32 particles with the Coulomb repulsion 1/r in a periodic 2D cell

32 identical classical particles lie in a periodic cell of area 32, which is a 60° rhombus. They and their images interact by v(r) = 1/r, in a uniform neutralizing background. Enclose e₀, the least value of the energy per particle e.

Bounds, including those on the frustration, are rounded outwards (lower ones down, upper ones up) after allowing for numerical error, which can move even a round value. Gaps come from the printed bounds.

The edges are 6.079, 6.079, and the wave exp(2πik·x) with indices (n₁ n₂) has k² = q/27.713, where q = n₁² + n₂² − n₁n₂. Take Ewald's split v = s + w with s = erfc(√π r)/r, and let a hat denote the Fourier transform. Then e = b + ½ Σ s(r) + ½ Σ m ŵ(k). The first sum is over a particle's partners and images, averaged over particles, and the second over k ≠ 0, with m = |Σ exp(2πik·x)|²/1024. The constant is b = [−ŝ(0) − w(0)]/2 = −2. Both sums are nonnegative, so e₀ ≥ −2.0001.

A Bravais lattice fits if its reciprocal basis has integer indices with determinant ±32. The best found are:
basis | q | first three r (partners) | ½ Σ s | ½ Σ m ŵ | e, at most
(6 4) (1 6) | 28, 31 | 1.005 (2), 1.058 (2), 1.186 (2) | 0.0217701 | 0.0217701 | −1.95645
(2 6) (6 2) | 28, 28 | 1.005 (4), 1.316 (2), 1.52 (2) | 0.02421 | 0.02421 | −1.95158
(1 5) (7 3) | 21, 37 | 0.871 (2), 1.155 (2), 1.37 (2) | 0.03724 | 0.03724 | −1.9255
(5 3) (1 7) | 19, 43 | 0.828 (2), 1.246 (2), 1.316 (2) | 0.04804 | 0.04804 | −1.9039
The best of 304 numerical descents is lower by 0.00013. A particle's nearest partners average 0.19 at 0.94–0.95, 0.13 at 0.98, 0.75 at 1.00–1.01, 1.5 at 1.03–1.05, 2.5 at 1.07–1.09 and 0.13 at 1.11, and its verified energy gives e₀ ≤ −1.95658.

Following Delsarte and Yudin, move a function g(x) = Σ g_k cos(2πk·x)/32 from the first sum to the second. Both stay nonnegative if g lies below s summed over images and g_k ≥ −ŵ(k), and the bound rises by [g₀ − g(0)]/2. Linear programs find g, and Taylor bounds on boxes prove the inequality. Gaps are relative to the 0.0434 between b and the upper bound. Unused waves have g_k = 0, so their ½ Σ m ŵ is dropped, which is listed for the best trial on the same scale. The relaxed (dual) optimum can give an unused wave an impossible m ≤ −0.002, and the first with k² < 5.5 is named.
q up to | waves | lower bound | gap | dropped | violated | seconds
9 | 36 | −1.9937 | 86% | 50% | m(4 2) = −0.22 | 0.2
16 | 60 | −1.9847 | 65% | 49% | m(5 3) = −0.23 | 0.2
31 | 120 | −1.9713 | 34% | 2.7% | m(7 6) = −0.13 | 0.2
61 | 222 | −1.96043 | 8.9% | under 0.1% | m(9 6) = −0.19 | 0.2
93 | 348 | −1.96002 | 7.9% | under 0.1% | m(11 8) = −0.023 | 0.4
139 | 510 | −1.95999 | 7.9% | under 0.1% | m(14 7) = −0.087 | 0.8
So −1.95999 ≤ e₀ ≤ −1.95658.

Some waves of the best certificate, with m averaged over those related by symmetry (uncertified; 0 means zero within the solvers' tolerance):
indices | number | q | k | ŵ | ŵ + g_k | m, relaxed | m, trial
(1 1) | 6 | 1 | 0.190 | 3.34 | 3.39 | 0 | 7×10⁻⁷
(2 1) | 6 | 3 | 0.329 | 1.24 | 1.28 | 0 | 2×10⁻⁶
(2 2) | 6 | 4 | 0.380 | 0.897 | 0.919 | 0 | 1×10⁻⁵
(3 2) | 12 | 7 | 0.503 | 0.413 | 0.414 | 0 | 3×10⁻⁵
(3 3) | 6 | 9 | 0.570 | 0.269 | 0.261 | 0 | 6×10⁻⁵
(4 2) | 6 | 12 | 0.658 | 0.151 | 0.135 | 0 | 5×10⁻⁷
(4 3) | 12 | 13 | 0.685 | 0.126 | 0.108 | 0 | 0.00033
(4 4) | 6 | 16 | 0.760 | 0.0748 | 0.0562 | 0 | 9×10⁻⁵
(5 3) | 12 | 19 | 0.828 | 0.0458 | 0.0272 | 0 | 0.0001
(5 4) | 12 | 21 | 0.871 | 0.0334 | 0.0167 | 0 | 0.0026
(5 5) | 6 | 25 | 0.950 | 0.0182 | 0.0038 | 0 | 3×10⁻⁵
(6 3) | 6 | 27 | 0.987 | 0.0135 | 0.0012 | 0 | 0.038
(6 4) | 12 | 28 | 1.005 | 0.0117 | 0.00029 | 0 | 0.041
(6 5) | 12 | 31 | 1.058 | 0.00759 | 0 | 0.38 | 0.33
(6 6) | 6 | 36 | 1.140 | 0.00375 | 0 | 0.19 | 0.011
(7 4) | 12 | 37 | 1.155 | 0.00327 | 0 | 0.029 | 0.0012
(7 5) | 12 | 39 | 1.186 | 0.00248 | 0.00017 | 0 | 0.052
(7 6) | 12 | 43 | 1.246 | 0.00144 | 0.00043 | 0 | 0.011
(8 4) | 6 | 48 | 1.316 | 0.000738 | 0.0016 | 0 | 9×10⁻⁵
Over all waves, and from unrounded values, the trial's ½ Σ (ŵ + g_k) m is 55% of the gap, with 8% from (5 4), and its pairs' s − g is the rest.

The infinite triangular crystal has e = −1.960516. This cell provably frustrates it, by between 0.00052 and 0.0040 per particle.